The ²P terms of i²¹ with a reversed quadrupole force: a test of Hund's first rule by pair counting

21 electrons occupy the 26 states of one l = 6 shell, without spin–orbit coupling. With n_λ the number of pairs of orbital angular momentum λ,
H = 100 n₀ − 60 n₁ − 38 n₂ − 68 n₃ − 30 n₄ − 29 n₅ + 14 n₆ + 19 n₇ + 50 n₈ + 34 n₉ + 39 n₁₀ − 26 n₁₁ − 34 n₁₂,
scaled and rounded from Coulomb repulsion on a sphere's surface, with the monopole part dropped and the quadrupole part reversed. Bound E, the lowest of the eleven ²P terms, and compare it with the term that Hund's rules pick.

Bounds are rounded outwards (lower ones down, upper ones up), the certificate's collected terms down, and the distance to Hund's term down. Gaps and percentages come from the printed numbers.

Hund's term ⁶Z occurs once and contains the determinant with m = 6, …, −6 up and m = 6, 5, 4, 3, 2, 1, 0, −1 down. That has n₀ = 8/13, n₁ = 72/13, n₂ = 40/13, n₃ = 168/13, n₄ = 72/13, n₅ ≈ 20.75, n₆ = 8, n₇ ≈ 29.06, n₈ = 136/13, n₉ ≈ 37.96, n₁₀ = 168/13, n₁₁ ≈ 47.77 and n₁₂ = 200/13, so, from the unrounded numbers, E(⁶Z) ≈ −817.75.

Minimizing ⟨H⟩ over mean n_λ ≥ 0, under conditions that every state obeys, bounds E from below. Of the 210 pairs, spin 1/2 makes Y = n₁ + n₃ + n₅ + n₇ + n₉ + n₁₁ = S(S + 1)/2 + 3·21·19/8 = 150 triplets. L = 1 fixes X = 2 n₁ + 6 n₂ + 12 n₃ + 20 n₄ + 30 n₅ + 42 n₆ + 56 n₇ + 72 n₈ + 90 n₉ + 110 n₁₀ + 132 n₁₁ + 156 n₁₂ at 2 + 21·19·42 = 16760. So E ≥ −10280.0, at n₃ = 310/3, n₁₁ = 140/3 and n₁₂ = 60. The squares of the charge and spin multipoles of rank k ≤ 12 can't be negative: G_k = 21 + 2 Σ R_k n_λ ≥ 0 and G′_k = 63 + 2 (Σ_(λ odd) − 3 Σ_(λ even)) R_k n_λ ≥ 0, with the 6j symbol R_k = 13(−1)^λ{6 6 λ; 6 6 k}. The five holes form pairs too. In a channel of w = 2λ + 1 (singlet) or 3(2λ + 1) (triplet) states, reordering the operators counts h_λ = n_λ + w(1 − 2·21/26) ≥ 0 of them, so n₀ ≥ 8/13, n₁ ≥ 72/13, n₂ ≥ 40/13, n₃ ≥ 168/13, n₄ ≥ 72/13, n₅ ≥ 264/13, n₆ ≥ 8, n₇ ≥ 360/13, n₈ ≥ 136/13, n₉ ≥ 456/13, n₁₀ ≥ 168/13, n₁₁ ≥ 552/13 and n₁₂ ≥ 200/13. With v particles unpaired (the seniority), the quasi-spin Casimir gives n₀ = (21 − v)(7 − v)/52. The levels divide into 1 with v = 3 and 10 with v = 5, so n₀ ≤ 18/13.

Each step imposes the violated condition that raises the bound most. Only the closest runners-up are named, and bounds come from the unrounded minima.
1. Imposing n₉ ≥ 456/13 gives E ≥ −7659.8, at n₃ ≈ 91.06, n₉ = 456/13, n₁₁ = 358/15 and n₁₂ = 60. In its place, n₇ ≥ 360/13 would give −8297.3, G′₃ (which was −171) would give −8809.6 and G₁₂ (which was −60) would give −8976.4.
2. Imposing n₇ ≥ 360/13 gives E ≥ −5677.0, at n₃ ≈ 73.52, n₇ = 360/13, n₉ = 456/13, n₁₁ ≈ 13.71 and n₁₂ = 60. In its place, G′₂ (which was −90) would give −6197.2, G′₃ (which was −156) would give −6314.3 and G′₁ (which was −369) would give −6405.8.
3. G′₂ = 63 − (2310 n₀ − 715 n₁ + 1827 n₂ − 460 n₃ + 840 n₄ − 85 n₅ − 315 n₆ + 266 n₇ − 1110 n₈ + 385 n₉ − 825 n₁₀ + 1452 n₁₂)/385 is −130 there. Imposing G′₂ ≥ 0 gives E ≥ −3559.8, at n₃ ≈ 64.41, n₇ = 360/13, n₉ = 456/13, n₁₀ ≈ 23.76, n₁₁ ≈ 22.82 and n₁₂ ≈ 36.24. In its place, G′₁ (which was −369) would give −4423.0.
4. G₁₂ ≈ 21 + 2 n₀ − 1.7143 n₁ + 1.2571 n₂ − 0.7857 n₃ + 0.416 n₄ − 0.1849 n₅ + 0.0681 n₆ − 0.0204 n₇ + 0.0049 n₈ − 0.0009 n₉ + 0.0001 n₁₀ − 1×10⁻⁵ n₁₁ + 4×10⁻⁷ n₁₂ is −30.2 there. Imposing G₁₂ ≥ 0 gives E ≥ −2444.7, at n₃ ≈ 38.33, n₄ ≈ 23.35, n₇ = 360/13, n₉ = 456/13, n₁₀ ≈ 22.75, n₁₁ ≈ 48.90 and n₁₂ ≈ 13.90. In its place, G′₁ (which was −265) would give −2567.2.
5. Imposing n₅ ≥ 264/13 gives E ≥ −1912.1, at n₃ ≈ 29.17, n₄ ≈ 15.08, n₅ = 264/13, n₇ = 360/13, n₉ = 456/13, n₁₀ ≈ 26.07, n₁₁ ≈ 37.75 and n₁₂ ≈ 18.85. In its place, G₆ (which was −34) would give −2035.9.
6. G′₁ = 63 + (126 n₀ − 41 n₁ + 117 n₂ − 36 n₃ + 96 n₄ − 27 n₅ + 63 n₆ − 14 n₇ + 18 n₈ + 3 n₉ − 39 n₁₀ + 24 n₁₁ − 108 n₁₂)/21 is −60 there. Imposing G′₁ ≥ 0 gives E ≥ −1688.1, at n₃ ≈ 23.94, n₄ ≈ 19.77, n₅ = 264/13, n₇ = 360/13, n₉ = 456/13, n₁₀ ≈ 25.87, n₁₁ ≈ 42.99 and n₁₂ ≈ 14.36. In its place, n₁₁ ≥ 552/13 would give −1710.6.
7. G′₁₁ = 63 + (624036 n₀ + 118864 n₁ − 81719 n₃ − 302841 n₄ − 76912 n₅ − 127512 n₆ − 17710 n₇ − 16698 n₈ − 1288 n₉ − 624 n₁₀ − 21 n₁₁ − 3 n₁₂)/104006 is −33.7 there. Imposing G′₁₁ ≥ 0 gives E ≥ −1560.6, at n₁ ≈ 3.73, n₂ ≈ 2.89, n₃ ≈ 19.89, n₅ = 264/13, n₆ ≈ 25.60, n₇ = 360/13, n₉ = 456/13, n₁₀ ≈ 11.43, n₁₁ ≈ 43.30 and n₁₂ ≈ 20.07. In its place, n₀ ≥ 8/13 would give −1575.2.
8. Imposing n₀ ≥ 8/13 gives E ≥ −1492.9, at n₀ = 8/13, n₁ ≈ 2.98, n₂ ≈ 1.30, n₃ ≈ 20.70, n₅ = 264/13, n₆ ≈ 27.40, n₇ = 360/13, n₉ = 456/13, n₁₀ ≈ 10.08, n₁₁ ≈ 43.24 and n₁₂ ≈ 20.60. In its place, n₈ ≥ 136/13 would give −1524.2.
9. Imposing n₈ ≥ 136/13 gives E ≥ −1456.5, at n₀ = 8/13, n₁ ≈ 1.88, n₂ ≈ 0.675, n₃ ≈ 21.89, n₅ = 264/13, n₆ ≈ 24.29, n₇ = 360/13, n₈ = 136/13, n₉ = 456/13, n₁₀ ≈ 0.723, n₁₁ ≈ 43.14 and n₁₂ ≈ 23.23. In its place, n₂ ≥ 40/13 would give −1456.9.
10. Imposing n₂ ≥ 40/13 gives E ≥ −1407.7, at n₀ = 8/13, n₂ = 40/13, n₃ ≈ 23.94, n₄ ≈ 2.32, n₅ = 264/13, n₆ ≈ 15.70, n₇ = 360/13, n₈ = 136/13, n₉ = 456/13, n₁₀ ≈ 7.35, n₁₁ ≈ 42.99 and n₁₂ ≈ 20.49. In its place, n₁₀ ≥ 168/13 would give −1440.7.
11. G₆ = 21 + (14212 n₀ + 7106 n₁ − 1938 n₂ − 6460 n₃ − 3800 n₄ + 2451 n₅ + 5253 n₆ + 1086 n₇ − 4710 n₈ − 2365 n₉ + 5797 n₁₀ − 2904 n₁₁ + 484 n₁₂)/7106 is −7.6 there. Imposing G₆ ≥ 0 gives E ≥ −1391.5, at n₀ = 8/13, n₁ ≈ 2.84, n₂ = 40/13, n₃ ≈ 20.85, n₅ = 264/13, n₆ ≈ 19.51, n₇ = 360/13, n₈ = 136/13, n₉ = 456/13, n₁₀ ≈ 4.74, n₁₁ ≈ 43.22 and n₁₂ ≈ 21.60. In its place, n₁ ≥ 72/13 would give −1405.0.
12. Imposing n₁₀ ≥ 168/13 gives E ≥ −1390.8, at n₀ = 8/13, n₁ ≈ 7.484, n₂ = 40/13, n₃ ≈ 15.828, n₄ ≈ 9.230, n₅ = 264/13, n₆ ≈ 5.197, n₇ = 360/13, n₈ = 136/13, n₉ = 456/13, n₁₀ = 168/13, n₁₁ ≈ 43.611 and n₁₂ ≈ 18.496. In its place, G′₃ (which was −50) would give −1390.9.
13. Imposing n₆ ≥ 8 gives E ≥ −1315.0, at n₀ = 8/13, n₁ ≈ 5.31, n₂ ≈ 5.98, n₃ ≈ 18.18, n₄ ≈ 3.68, n₅ = 264/13, n₆ = 8, n₇ = 360/13, n₈ = 136/13, n₉ = 456/13, n₁₀ = 168/13, n₁₁ ≈ 43.43 and n₁₂ ≈ 18.34. In its place, G₃ (which was −0.45) would give −1383.4.
14. Imposing n₄ ≥ 72/13 gives E ≥ −1297.6, at n₀ = 8/13, n₁ ≈ 5.59, n₂ ≈ 4.29, n₃ ≈ 17.88, n₄ = 72/13, n₅ = 264/13, n₆ = 8, n₇ = 360/13, n₈ = 136/13, n₉ = 456/13, n₁₀ = 168/13, n₁₁ ≈ 43.45 and n₁₂ ≈ 18.17. In its place, G₁₁ (which was −1.2) would give −1308.4.
Now all 37 hold. For a certificate, subtract the conditions with rounded multipliers, collect terms, and give all 210 pairs the lowest coefficient:
H ≥ H − 73.22 h₉ − 66.422 h₇ − 25.75 h₅ − 3.2775 G′₁ − 124.68 h₀ − 89.424 h₈ − 5.895 G₆ − 69.203 h₁₀ − 45.557 h₆ − 9.3589 h₄ + 3.8538 (Y − 150) − 0.24738 (X − 16760)
≥ 10491.2195 − 56.1350 n₀ − 56.1371 n₁ − 56.1370 n₂ − 56.1371 n₃ − 56.1370 n₄ − 56.1370 n₅ − 56.1373 n₆ − 56.1375 n₇ − 56.1374 n₈ − 56.1367 n₉ − 56.1371 n₁₀ − 56.1370 n₁₁ − 56.1371 n₁₂
≥ 10491.2195 − 210·56.1375 ≥ −1297.7. The unrounded certificate, which isn't printed, proves the stronger −1297.6.

The best ²P vector in 1,096 determinants, with n_λ ≈ 0.64, 6.17, 3.53, 14.34, 5.94, 21.52, 8.44, 29.63, 11.03, 35.76, 13.12, 42.58, 17.31, gives E ≤ −953.6. Its excess of 344.1 over −1297.7 comes from the certificate's terms (multiplier times value in the unrounded state), led by 66.422·1.94 for h₇ (37%), 89.424·0.565 for h₈ (15%), 73.22·0.683 for h₉ (15%), 25.75·1.21 for h₅ (9%) and 5.895·4.73 for G₆ (8%). The linear program (20 ms) leaves a gap of 253% of 135.8, that vector's distance to ⁶Z. For O cubic in the fermion operators, O†O + OO† ≥ 0 has no three-body part. These T1 and T2 conditions (0.3 s) raise the bound to −1270.3 (gap 233%).
So −452.6 ≤ E − E(⁶Z) ≤ −135.8, with the lower bound from the run with T1 and T2, whose own certificate isn't printed. The trial state proves that ⁶Z isn't the ground term.

Lower and upper bounds on the lowest term of each of these types, measured from ⁶Z:
term | how many | linear program | + T1, T2 | at most
²S | 5 | −480.4 | −448.5 | −129.4
²P | 11 | −479.9 | −452.6 | −135.8
²D | 22 | −478.9 | −458.9 | −178.9
²F | 26 | −477.4 | −457.6 | −222.9
²G | 35 | −475.5 | −455.5 | −317.9
²H | 38 | −473.0 | −453.0 | −392.2
²I | 44 | −469.7 | −450.0 | −377.7
²K | 44 | −466.0 | −446.5 | −355.4
²L | 47 | −461.7 | −442.4 | −331.5